The low levels of HeH₉¹⁰⁺ as an octagonal bipyramid

Nuclei 1–8 (charge 1) are at height z = 0, 2.6 from the z axis, at azimuths 0°, 45°, …, 315°; nucleus 9 (charge 2) is at (0,0,1.2); nucleus 10 (charge 1) is at (0,0,−1.2). They are held fixed. An electron in ℝ³, at distances r₁, …, r₁₀ from them, has H = −½Δ − 1/r₁ − … − 1/r₈ − 2/r₉ − 1/r₁₀ in atomic units. Which levels lie below −3.38, and in what order?

Bounds are rounded outwards (lower ones down, upper ones up). Gaps come from the printed bounds.

The point group C₈v makes the sites within {1–8} equivalent. Its 7 symmetry sectors are named here by a function that belongs to each, about the centroid, (s) being the invariant one and φ the azimuth; (x,y), (xy) and (cos 3φ) are 2-fold. The second level of (s) is called 2(s). One s orbital on each of the 10 sites spans 3×(s), (x,y), (xy), (cos 3φ) and (cos 4φ), and the 30 p orbitals span 4×(s), 5×(x,y), 3×(xy), 3×(cos 3φ), 2×(cos 4φ), (sin 4φ) and (sin 8φ).

The table gives the distances Rᵢⱼ and, from their unrounded values, the potential of the other charges Zⱼ and ⟨H⟩ (rounded up) in each nucleus's own 1s orbital.
site | to 1–8 | to 9 | to 10 | Σ Zⱼ/Rᵢⱼ | 1s energy
1 | 1.99 (×2), 3.68 (×2), 4.80 (×2), 5.2 | 2.86 | 2.86 | 3.21 | −3.63
9 | 2.86 (×8) | – | 2.4 | 3.21 | −5.21
10 | 2.86 (×8) | 2.4 | – | 3.63 | −4.06

By Birman–Schwinger, the levels below −(2.6)²/2 are as many as the eigenvalues above 2.6 of Σ ZᵢPᵢₙ/n, where Zᵢ is site i's charge and Pᵢₙ projects on its shell n of Sturmians (hydrogen orbitals with exponent 2.6) in the inner product of −½Δ + 3.38. Past shell N, replacing 1/n by 0 can only lower that count, and by 1/(N+1) only raise it. The larger count is finite once 11/(N+1) < 2.6, from N = 4 on. Interval arithmetic gives these numbers of levels in each sector, and of states in all:
N | (s) | (x,y) | (xy) | others | states | time
2 | ≥0 | ≥0 | ≥0 | ≥0 | ≥0 | 10 ms
3 | ≥0 | ≥0 | ≥0 | ≥0 | ≥0 | 20 ms
4 | 1–7 | 0–4 | 0–2 | 0–4 | 1–25 | 70 ms
6 | 2–4 | 1 | 0–1 | 0–1 | 4–10 | 0.1 s
8 | 3 | 1 | 1 | 0 | 7 | 0.3 s
So exactly 7 states, not counting spin, lie below −3.38.

Moving the exponent from 2.6 until a count changes encloses each level E.
level | N=4 (0.2 s) | N=8 (0.5 s) | N=13 (4.3 s) | functions | last gap/(−E)
1(s) | [−7.23, −3.70] | [−5.43, −5.08] | [−5.297, −5.213] | 667 | 2%
2(s) | [−4.93, −2.76] | [−4.33, −4.18] | [−4.279, −4.247] | 667 | 0.8%
3(s) | [−4.64, −2.34] | [−3.78, −3.64] | [−3.749, −3.729] | 667 | 0.5%
1(x,y) | [−4.81, −2.81] | [−4.069, −3.991] | [−4.052, −4.040] | 1037 | 0.3%
1(xy) | [−4.68, −2.20] | [−3.65, −3.45] | [−3.605, −3.585] | 1019 | 0.6%
Of 7 pairs of levels in different sectors, these columns order 0, 6 and 7. N = 13 proves 1(s) < 2(s) < 1(x,y) < 3(s) < 1(xy).

The first excitation, to 2(s), costs between 0.934 and 1.05.

With all lengths times 0.5, N = 13 gives 1(s) in [−8.757, −8.743], 2(s) in [−6.665, −6.643], 1(x,y) in [−6.8538, −6.8476], 3(s) in [−5.689, −5.676] and 1(xy) in [−5.4448, −5.4347]. So on the way 2(s) crosses 1(x,y).